Bounds from concavity in the Hubbard model on the two-leg ladder at n = 1

Spin-½ electrons move on an infinite one-dimensional lattice with sites A and B in each cell. Each cell's bonds, with the far end's cell offset in brackets, are of two types:
  α (legs): A–A(1), B–B(1), with t = 1
  β (rungs): A–B, with t = 2
Each site has three bonds.

  H = −Σ_bonds t T_ij + Σ_sites (U/2) q_i²,

with T_ij = Σ_σ (c†_iσ c_jσ + h.c.) and q_i = n_i − 1. Here U = 12. There is n = 1 electron per site, and e is the ground-state energy per site. What do energy bounds at other values of U prove about w = ⟨∂H/∂U⟩ per site, in any ground state at U = 12?

Bounds on e and w are rounded outwards (lower ones down, upper ones up), and a tiny safety margin can shift even round values. Gaps come from the printed numbers.

Here w = 0.5⟨q_i²⟩, averaged over equivalent terms. The ground state at U = 12 is a trial state at any other U, so e(U) ≤ e(12) + (U − 12)w. A lower bound at a larger U therefore limits w from below, and one at a smaller U from above.

Lower bounds come from Anderson's argument. In a symmetry-averaged state equivalent terms have equal means, so one cell of H has the same mean as any cluster operator h with the same total coefficient for each type of term. That mean is at least the lowest level of h over all particle numbers. All sites are equivalent. The coefficients are optimized on the sites A0 A1 B1 A2, and then on A0 B0 A1 B1 A2 B2 A3 B3, there with T_ij and S_i·S_j allowed on further pairs (S_i the spin at i), in 5 s a point. Sites are named by position, so B1 is site B of cell 1. Upper bounds are from matrix-product states of bond dimension up to 56. The gap between the two is given relative to the energy that the upper bound gains over uncorrelated sites, filled at random so as to minimize just the on-site terms. These have energy 0.

At U = 12, with sites numbered from 1 as listed, the coefficients on four sites round to
  h = −2(T_12 + T_24)/2 − 2 T_23 + 9.8 q_2² + 2.2 q_3².
With 0, 1, 2, … electrons the lowest levels are about 12.00, 1.53, −1.52, −1.626, −1.626, −1.626, −1.52, 1.53, 12.00. The proved minimum gives e ≥ −1.6257/2 ≥ −0.8129.

At U = 24, the coefficients on four sites round to
  h = −2(T_12 + T_24)/2 − 2 T_23 + 0.11(q_1² + q_4²)/2 + 20.66 q_2² + 3.23 q_3².
The levels are about 24.00, 3.02, −0.67, −0.78, −0.832, −0.78, −0.67, 3.02, 24.00. The proved minimum gives e ≥ −0.8316/2 = −0.4158.

The table's other lower bounds, including all those on 8 sites, come from separate certificates that are not shown. Unless stated otherwise, what follows uses the better lower bound in each row.
U | lower bound, 4 sites | lower bound, 8 sites | upper bound | gap
0 | −2.4495 | −2.0001 | – | –
3 | −1.8099 | −1.4265 | – | –
6 | −1.3502 | −1.0628 | −1.0528 | 0.95%
9 | −1.0307 | −0.8283 | – | –
12 | −0.8129 | −0.6705 | −0.6665 | 0.60%
18 | −0.5552 | −0.4784 | – | –
24 | −0.4158 | −0.3689 | −0.3679 | 0.27%
36 | −0.2735 | −0.2513 | – | –
48 | −0.2029 | −0.1900 | – | –

The chords from U = 12 are:
  to 0: w ≤ (−0.6665 + 2.0001)/12 ≤ 0.112
  to 3: w ≤ (−0.6665 + 1.4265)/9 ≤ 0.085
  to 6: w ≤ (−0.6665 + 1.0628)/6 ≤ 0.067
  to 9: w ≤ (−0.6665 + 0.8283)/3 ≤ 0.054
  to 18: w ≥ (−0.4784 + 0.6665)/6 ≥ 0.031
  to 24: w ≥ (−0.3689 + 0.6665)/12 ≥ 0.024
  to 36: w ≥ (−0.2513 + 0.6665)/24 ≥ 0.017
  to 48: w ≥ (−0.1900 + 0.6665)/36 ≥ 0.013
So 0.031 ≤ w ≤ 0.054, from U = 18 and 9. The trial state has 0.043 (uncertified). With four sites the range is 0.020 to 0.114.

At U = 6 the best chords go to 9 and 3: w ≥ (−0.8283 + 1.0528)/3 ≥ 0.074 and w ≤ (−1.0528 + 1.4265)/3 ≤ 0.125, against 0.095 in the trial state.
At U = 24 the best chords go to 36 and 18: w ≥ (−0.2513 + 0.3679)/12 ≥ 0.009 and w ≤ (−0.3679 + 0.4784)/6 ≤ 0.019, against 0.014 in the trial state.
Thus w falls by at least 0.055 from U = 6 to 24. Concavity also fills in the table: e(15) is at least the average of −0.6705 and −0.4784, so at least −0.5745, and at most −0.6665 + 3 × (0.054) ≤ −0.5045.